Local energies for Rydberg atoms with blockade on a graph of nine sites and 15 bonds

The bonds ⟨ij⟩ are 1–2, 1–3, 2–3, 2–4, 2–5, 3–6, 3–7, 4–5, 4–7, 4–8, 5–6, 5–9, 6–7, 6–9, 7–8. Each atom is 0 or 1 (excited, at energy δ), and bonded atoms are never both excited. Each allowed flip has amplitude −g. Enclose the lowest eigenvalue E₀ for
  (a) g = 1; δ = −3
  (b) g = 3; δ = 1
  (c) g = 3; δ = 1 on sites 1, 8, 9 and −1 elsewhere

Bounds are rounded outwards (lower ones down, upper ones up). Percentages come from the rounded numbers as printed.

(a) No off-diagonal element is positive, so by Perron–Frobenius some ground state is nonnegative and has every symmetry. Up to the site permutations (1 8 9)(2 7 5 3 4 6) and (1 8)(2 4)(3 7), the amplitudes (with their weights) are ψ₁ on 000000000 (1), ψ₂ on 100000000 (3), ψ₃ on 010000000 (6), ψ₄ on 100100000 (12), ψ₅ on 100000010 (3), ψ₆ on 010001000 (6), ψ₇ on 100101000 (6), ψ₈ on 100100001 (6), ψ₉ on 100000011 (1). The weight w counts the configurations that share an amplitude. H is symmetric for the squared norm Σ wψ², and ⟨H⟩ = Σ wψ(Hψ)/Σ wψ². On the amplitudes, H acts as
  (Hψ)₁ = −3ψ₂ − 6ψ₃
  (Hψ)₂ = −ψ₁ − 3ψ₂ − 4ψ₄ − 2ψ₅
  (Hψ)₃ = −ψ₁ − 3ψ₃ − 2ψ₄ − 2ψ₆
  (Hψ)₄ = −ψ₂ − ψ₃ − 6ψ₄ − ψ₇ − ψ₈
  (Hψ)₅ = −2ψ₂ − 6ψ₅ − 2ψ₈ − ψ₉
  (Hψ)₆ = −2ψ₃ − 6ψ₆ − ψ₇
  (Hψ)₇ = −2ψ₄ − ψ₆ − 9ψ₇
  (Hψ)₈ = −2ψ₄ − ψ₅ − 9ψ₈
  (Hψ)₉ = −3ψ₅ − 9ψ₉
The row sums are −9, −10, −8, −10, −11, −9, −12, −12, −12, so E₀ ≥ −12 (Gershgorin).

For any positive ψ, the lowest level is a weighted average of the entry-by-entry ratios Hψ/ψ, as the overlap of ψ with that nonnegative ground state shows. So the least ratio is a lower bound (Barta), while ⟨H⟩ is an upper bound. ψ = (2, 2, 1, 2, 3, 1, 3, 3, 4) gives Hψ = (−12, −22, −11, −21, −32, −11, −32, −34, −45), with ratios of about −6, −11, −11, −10.5, −10.67, −11, −10.67, −11.33, −11.25. The least gives E₀ ≥ −34/3 ≥ −11.3334, and ⟨H⟩ = (−24 − 132 − 66 − 504 − 288 − 66 − 576 − 612 − 180)/(4 + 12 + 6 + 48 + 27 + 6 + 54 + 54 + 16) = −2448/227 ≤ −10.7841.

ψ = (3, 5, 2, 4, 8, 2, 5, 8, 12) gives Hψ = (−27, −50, −21, −44, −86, −21, −55, −88, −132), with ratios −9, −10, −10.5, −11, −10.75, −10.5, −11, −11, −11. The least gives E₀ ≥ −11, and ⟨H⟩ = (−81 − 750 − 252 − 2112 − 2064 − 252 − 1650 − 4224 − 1584)/(9 + 75 + 24 + 192 + 192 + 24 + 150 + 384 + 144) = −4323/398 ≤ −10.8618.

Hence −11 ≤ E₀ ≤ −10.8618, a gap of 7.4% of the trial energy's depth below the best unsymmetrized configuration (at −9). Numerically (uncertified) E₀ ≈ −10.8795, so the lower bound has 87% of the slack.

(b) Now
  (Hψ)₁ = −9ψ₂ − 18ψ₃
  (Hψ)₂ = −3ψ₁ + ψ₂ − 12ψ₄ − 6ψ₅
  (Hψ)₃ = −3ψ₁ + ψ₃ − 6ψ₄ − 6ψ₆
  (Hψ)₄ = −3ψ₂ − 3ψ₃ + 2ψ₄ − 3ψ₇ − 3ψ₈
  (Hψ)₅ = −6ψ₂ + 2ψ₅ − 6ψ₈ − 3ψ₉
  (Hψ)₆ = −6ψ₃ + 2ψ₆ − 3ψ₇
  (Hψ)₇ = −6ψ₄ − 3ψ₆ + 3ψ₇
  (Hψ)₈ = −6ψ₄ − 3ψ₅ + 3ψ₈
  (Hψ)₉ = −9ψ₅ + 3ψ₉
The row sums are −27, −20, −14, −10, −13, −7, −6, −6, −6, so E₀ ≥ −27.

ψ = (6, 4, 3, 2, 2, 2, 1, 1, 1) gives Hψ = (−90, −50, −39, −23, −29, −17, −15, −15, −15), with ratios −15, −12.5, −13, −11.5, −14.5, −8.5, −15, −15, −15. The least gives E₀ ≥ −15, and ⟨H⟩ = (−540 − 600 − 702 − 552 − 174 − 204 − 90 − 90 − 15)/(36 + 48 + 54 + 48 + 12 + 24 + 6 + 6 + 1) = −2967/235 ≤ −12.6255.

ψ = (14, 9, 6, 4, 6, 3, 2, 3, 4) gives Hψ = (−189, −117, −78, −52, −72, −36, −27, −33, −42), with ratios −13.5, −13, −13, −13, −12, −12, −13.5, −11, −10.5. The least gives E₀ ≥ −27/2 = −13.5, and ⟨H⟩ = (−2646 − 3159 − 2808 − 2496 − 1296 − 648 − 324 − 594 − 168)/(196 + 243 + 216 + 192 + 108 + 54 + 24 + 54 + 16) ≤ −12.8186.

Hence −13.5 ≤ E₀ ≤ −12.8186, a gap of 5.3% of the trial energy's depth below the best unsymmetrized configuration (at 0). Numerically E₀ ≈ −12.8642, so the lower bound has 93% of the slack.

(c) Now
  (Hψ)₁ = −9ψ₂ − 18ψ₃
  (Hψ)₂ = −3ψ₁ + ψ₂ − 12ψ₄ − 6ψ₅
  (Hψ)₃ = −3ψ₁ − ψ₃ − 6ψ₄ − 6ψ₆
  (Hψ)₄ = −3ψ₂ − 3ψ₃ − 3ψ₇ − 3ψ₈
  (Hψ)₅ = −6ψ₂ + 2ψ₅ − 6ψ₈ − 3ψ₉
  (Hψ)₆ = −6ψ₃ − 2ψ₆ − 3ψ₇
  (Hψ)₇ = −6ψ₄ − 3ψ₆ − ψ₇
  (Hψ)₈ = −6ψ₄ − 3ψ₅ + ψ₈
  (Hψ)₉ = −9ψ₅ + 3ψ₉
The row sums are −27, −20, −16, −12, −13, −11, −10, −8, −6, so E₀ ≥ −27.

ψ = (5, 3, 3, 2, 2, 2, 2, 2, 1) gives Hψ = (−81, −48, −42, −30, −29, −28, −20, −16, −15), with ratios −16.2, −16, −14, −15, −14.5, −14, −10, −8, −15. The least gives E₀ ≥ −81/5 = −16.2, and ⟨H⟩ = (−405 − 432 − 756 − 720 − 174 − 336 − 240 − 192 − 15)/(25 + 27 + 54 + 48 + 12 + 24 + 24 + 24 + 1) = −3270/239 ≤ −13.6820.

ψ = (16, 9, 8, 5, 5, 5, 4, 3, 3) gives Hψ = (−225, −129, −116, −72, −71, −70, −49, −42, −36), with ratios of about −14.06, −14.33, −14.5, −14.4, −14.2, −14, −12.25, −14, −12. The least gives E₀ ≥ −29/2 = −14.5, and ⟨H⟩ = (−3600 − 3483 − 5568 − 4320 − 1065 − 2100 − 1176 − 756 − 108)/(256 + 243 + 384 + 300 + 75 + 150 + 96 + 54 + 9) ≤ −14.1518.

Hence −14.5 ≤ E₀ ≤ −14.1518, a gap of 2.9% of the trial energy's depth below the best unsymmetrized configuration (at −2). Numerically E₀ ≈ −14.1741, so the lower bound has 94% of the slack.